Energy bounds for the spin-½ XXZ chain with Fibonacci bonds

An infinite chain has spins Sₙ of length ½ (ħ = 1). A bond of type A adds SˣₙSˣₙ₊₁ + SʸₙSʸₙ₊₁ + 2 SᶻₙSᶻₙ₊₁ to H, and one of type B adds −0.5 (SˣₙSˣₙ₊₁ + SʸₙSʸₙ₊₁) − SᶻₙSᶻₙ₊₁. The letters are those of the infinite word that A → AB, B → A generates. Bound the ground-state energy per site, e.

Bounds are rounded outwards (lower ones down, upper ones up). Gaps come from the printed bounds.

The word begins ABAABABAABAABABAABABAABA. The letter counts transform by [[1, 1], [1, 0]], with leading eigenvalue (1 + √5)/2, so A and B have frequencies (−1 + √5)/2 and (3 − √5)/2. Counting longer words in the substituted ones gives theirs likewise. Share each term equally among the windows of three spins that hold it. H is the sum of the windows' operators, so e is at least the mean of their lowest levels.

bonds | frequency | operator | lowest level
AA | −2 + √5 | 0.5 (Sˣ₁Sˣ₂ + Sʸ₁Sʸ₂) + Sᶻ₁Sᶻ₂ + 0.5 (Sˣ₂Sˣ₃ + Sʸ₂Sʸ₃) + Sᶻ₂Sᶻ₃ | −(1 + √3)/4 ≈ −0.6830
AB | (3 − √5)/2 | 0.5 (Sˣ₁Sˣ₂ + Sʸ₁Sʸ₂) + Sᶻ₁Sᶻ₂ − 0.25 (Sˣ₂Sˣ₃ + Sʸ₂Sʸ₃) − 0.5 Sᶻ₂Sᶻ₃ | −(1 + √57)/16 ≈ −0.5344
BA | (3 − √5)/2 | −0.25 (Sˣ₁Sˣ₂ + Sʸ₁Sʸ₂) − 0.5 Sᶻ₁Sᶻ₂ + 0.5 (Sˣ₂Sˣ₃ + Sʸ₂Sʸ₃) + Sᶻ₂Sᶻ₃ | −(1 + √57)/16 ≈ −0.5344

So e ≥ −0.5695.

On four spins equal shares give −0.5673. Shares may depend on the word, if they still add up along the chain. These optimized and rounded ones do better:

bonds | frequency | operator | lowest level
AAB | −2 + √5 | 0.5 (Sˣ₁Sˣ₂ + Sʸ₁Sʸ₂) + Sᶻ₁Sᶻ₂ + 0.5 (Sˣ₂Sˣ₃ + Sʸ₂Sʸ₃) + Sᶻ₂Sᶻ₃ − 0.25 (Sˣ₃Sˣ₄ + Sʸ₃Sʸ₄) − 0.5 Sᶻ₃Sᶻ₄ | −0.78846
ABA | (3 − √5)/2 | 0 | 0
BAA | −2 + √5 | −0.25 (Sˣ₁Sˣ₂ + Sʸ₁Sʸ₂) − 0.5 Sᶻ₁Sᶻ₂ + 0.5 (Sˣ₂Sˣ₃ + Sʸ₂Sʸ₃) + Sᶻ₂Sᶻ₃ + 0.5 (Sˣ₃Sˣ₄ + Sʸ₃Sʸ₄) + Sᶻ₃Sᶻ₄ | −0.78846
BAB | (7 − 3√5)/2 | −0.25 (Sˣ₁Sˣ₂ + Sʸ₁Sʸ₂) − 0.5 Sᶻ₁Sᶻ₂ + Sˣ₂Sˣ₃ + Sʸ₂Sʸ₃ + 2 Sᶻ₂Sᶻ₃ − 0.25 (Sˣ₃Sˣ₄ + Sʸ₃Sʸ₄) − 0.5 Sᶻ₃Sᶻ₄ | −(1 + √57)/8 ≈ −1.06873

So e ≥ −0.5282.

On five spins equal shares give −0.5450. These optimized and rounded ones do better:

bonds | frequency | operator | lowest level
AABA | −2 + √5 | 0.3 (Sˣ₁Sˣ₂ + Sʸ₁Sʸ₂) + 1.3 Sᶻ₁Sᶻ₂ + 0.6 (Sˣ₂Sˣ₃ + Sʸ₂Sʸ₃) + 0.7 Sᶻ₂Sᶻ₃ − 0.2 (Sˣ₃Sˣ₄ + Sʸ₃Sʸ₄) − 0.5 Sᶻ₃Sᶻ₄ + 0.1 (Sˣ₄Sˣ₅ + Sʸ₄Sʸ₅) | −0.7722
ABAA | −2 + √5 | 0.1 (Sˣ₁Sˣ₂ + Sʸ₁Sʸ₂) − 0.3 (Sˣ₂Sˣ₃ + Sʸ₂Sʸ₃) − 0.5 Sᶻ₂Sᶻ₃ + 0.6 (Sˣ₃Sˣ₄ + Sʸ₃Sʸ₄) + 0.7 Sᶻ₃Sᶻ₄ + 0.3 (Sˣ₄Sˣ₅ + Sʸ₄Sʸ₅) + 1.3 Sᶻ₄Sᶻ₅ | −0.7745
ABAB | (7 − 3√5)/2 | 0.1 (Sˣ₁Sˣ₂ + Sʸ₁Sʸ₂) − 0.2 (Sˣ₂Sˣ₃ + Sʸ₂Sʸ₃) − 0.3 Sᶻ₂Sᶻ₃ + 0.4 (Sˣ₃Sˣ₄ + Sʸ₃Sʸ₄) + Sᶻ₃Sᶻ₄ − 0.1 (Sˣ₄Sˣ₅ + Sʸ₄Sʸ₅) − 0.2 Sᶻ₄Sᶻ₅ | −0.5247
BAAB | −2 + √5 | 0 | 0
BABA | (7 − 3√5)/2 | −0.1 (Sˣ₁Sˣ₂ + Sʸ₁Sʸ₂) − 0.2 Sᶻ₁Sᶻ₂ + 0.4 (Sˣ₂Sˣ₃ + Sʸ₂Sʸ₃) + Sᶻ₂Sᶻ₃ − 0.1 (Sˣ₃Sˣ₄ + Sʸ₃Sʸ₄) − 0.3 Sᶻ₃Sᶻ₄ + 0.1 (Sˣ₄Sˣ₅ + Sʸ₄Sʸ₅) | −0.5215

So e ≥ −0.5178.

From above, cut the chain into blocks in symmetrized ground states, so that cut bonds average to zero. For example, open blocks have ground energies −1.000 for A, −0.250 for B, −1.577 for AAB, −2.038 for ABA and −1.225 for BAB. Optimized cuts give e ≤ −0.404 for blocks of up to 2 spins, −0.468 for 4, −0.487 for 6, −0.492 for 8, −0.493 for 10, −0.496 for 12 and −0.4993 for 14. With up to six, the main blocks are AABAA (54% of the spins), ABAA (28%) and A (18%). After 15 substitutions A and B become blocks of 1597 and 987 spins that tile the chain with the frequencies of A and B. On them, matrix-product states of bond dimension 16 have energies of at most −810.96 and −500.81, so the mean energy over the mean length gives e ≤ −0.50769.

In the optimized lower bounds below, each window may pass to the next any operator on their common spins, which can beat the shares printed above. A gap is the distance to −0.50769, as a fraction of |e| ≈ 0.50769.

spins | words | equal shares | gap | optimized | gap | time
3 | 3 | −0.5695 | 12% | −0.5695 | 12% | 0.1 s
4 | 4 | −0.5673 | 12% | −0.527 | 3.8% | 0.2 s
5 | 5 | −0.5450 | 7.3% | −0.5162 | 1.7% | 0.5 s
6 | 6 | −0.541 | 6.6% | −0.5093 | 0.32% | 1 s
7 | 7 | −0.534 | 5.2% | −0.50837 | 0.13% | 8 s

Hence −0.50837 ≤ e ≤ −0.50769. The lower bound comes from the optimized windows of seven spins in this table, by a separate certificate that is not printed.